Bounds on the spin states of two spin-1/2 ions bridged by a radical ligand

The cluster has three orbitals and three electrons, with model parameters in eV:
- ions A and B: orbital d₁ at ε = −6.5; U = 8
- ligand L: orbital π at ε = −0.5; U = 3
Each atom has Σ εᵢnᵢ + U Σ nᵢ↑nᵢ↓. The hopping −t Σσ (c†ᵢσ cⱼσ + h.c.) has t = 0.2 for A(d₁)–L(π) and B(d₁)–L(π); t = 0.3 for A(d₁)–B(d₁).

E(S) is this finite model's lowest energy with total spin S, measured from −13.5 eV, the rounded minimum without hopping. Which spin is lowest, and how much of the Hilbert space does a proof need?

Bounds are rounded outwards (lower ones down, upper ones up, after a tiny safety margin that can shift even round values). Differences and percentages come from the printed numbers.

Write n(s) for an atom with n electrons and spin s. The atomic multiplets used below are
- A and B: 0(0) at 0; 1(1/2) at −6.5; 2(0) at −5
- L: 0(0) at 0; 1(1/2) at −0.5; 2(0) at 2

Sort the states of spin S into classes by the multiplet on each atom, merging classes that differ by a symmetry of the bond pattern. If a state's parts have lengths xₖ, then ⟨H⟩ ≥ Σ fₖxₖ² − 2Σ τₖₗxₖxₗ, where fₖ is class k's atomic energy and τₖₗ, for l < k, is the norm of the hopping between two classes. So this comparison matrix's lowest eigenvalue bounds E(S) from below. The matrix has four classes for S = 1/2 and one class for S = 3/2. Hopping within a class lowers f by the amount shown.

class | A L B | f | τ to earlier rows, S = 1/2 | τ to earlier rows, S = 3/2 | x² at the bound, S = 1/2 | true weight
1 | 1(1/2) 1(1/2) 1(1/2) | 0 | – | – | 0.955 | 0.962
2 | 2(0) 0(0) 1(1/2) | 2 | 0.346 to 1, 0.300 within | no such state | 0.037 | 0.037
3 | 2(0) 1(1/2) 0(0) | 8 | 0.600 to 1, 0.200 to 2 | no such state | 0.006 | 0.00003
4 | 1(1/2) 2(0) 0(0) | 9 | 0.346 to 1, 0.200 to 3, 0.300 within | no such state | 0.002 | 0.001

With their entries unrounded, the matrices' lowest eigenvalues are at least −0.131 and −0.001. Next, keep all states below a cut in f. Alone they give an upper bound. Keeping their coupling to the rest, whose own block is replaced by floors from its comparison matrix, gives a lower bound. For S = 1/2 the cuts keep 2 and 4 of 8 states. The last row is a verified diagonalization, and the others took 0.04 s in all.

method | E(1/2) | E(3/2)
classes by charge alone | ≥ −0.131 | ≥ −0.001
classes by multiplet | ≥ −0.131 | ≥ −0.001
cut at 1 eV | [−0.085, 0.001] | [−0.001, 0.001]
cut at 3 eV | [−0.082, −0.067] | [−0.001, 0.001]
all states | [−0.0805, −0.0804] | [−0.0001, 0.0001]

For S = 1/2 the multiplet bound misses the last row's upper end by 0.0506 eV, or 63% of |E(1/2)|, which measures the gain from hopping. Making the true state's couplings between classes all negative changes nothing, so the slack comes from its parts not attaining the norms and floors. The ground state is a doublet, and the quartet is 80.3 to 80.6 meV higher. Given its upper bound, the rows down to classes by charge alone already exclude the other spin shown.

With every hopping scaled, the bound by multiplet and a numerical eigenvector give these brackets.

factor | E(1/2) | E(3/2) | width/|E(1/2)|
0.25 | [−0.0077, −0.0047] | [−0.00001, 0.00001] | –
0.5 | [−0.032, −0.019] | [−0.00001, 0.00001] | 68%
1.5 | [−0.299, −0.185] | [−0.00001, 0.00001] | 62%
2 | [−0.528, −0.330] | [−0.00001, 0.00001] | 60%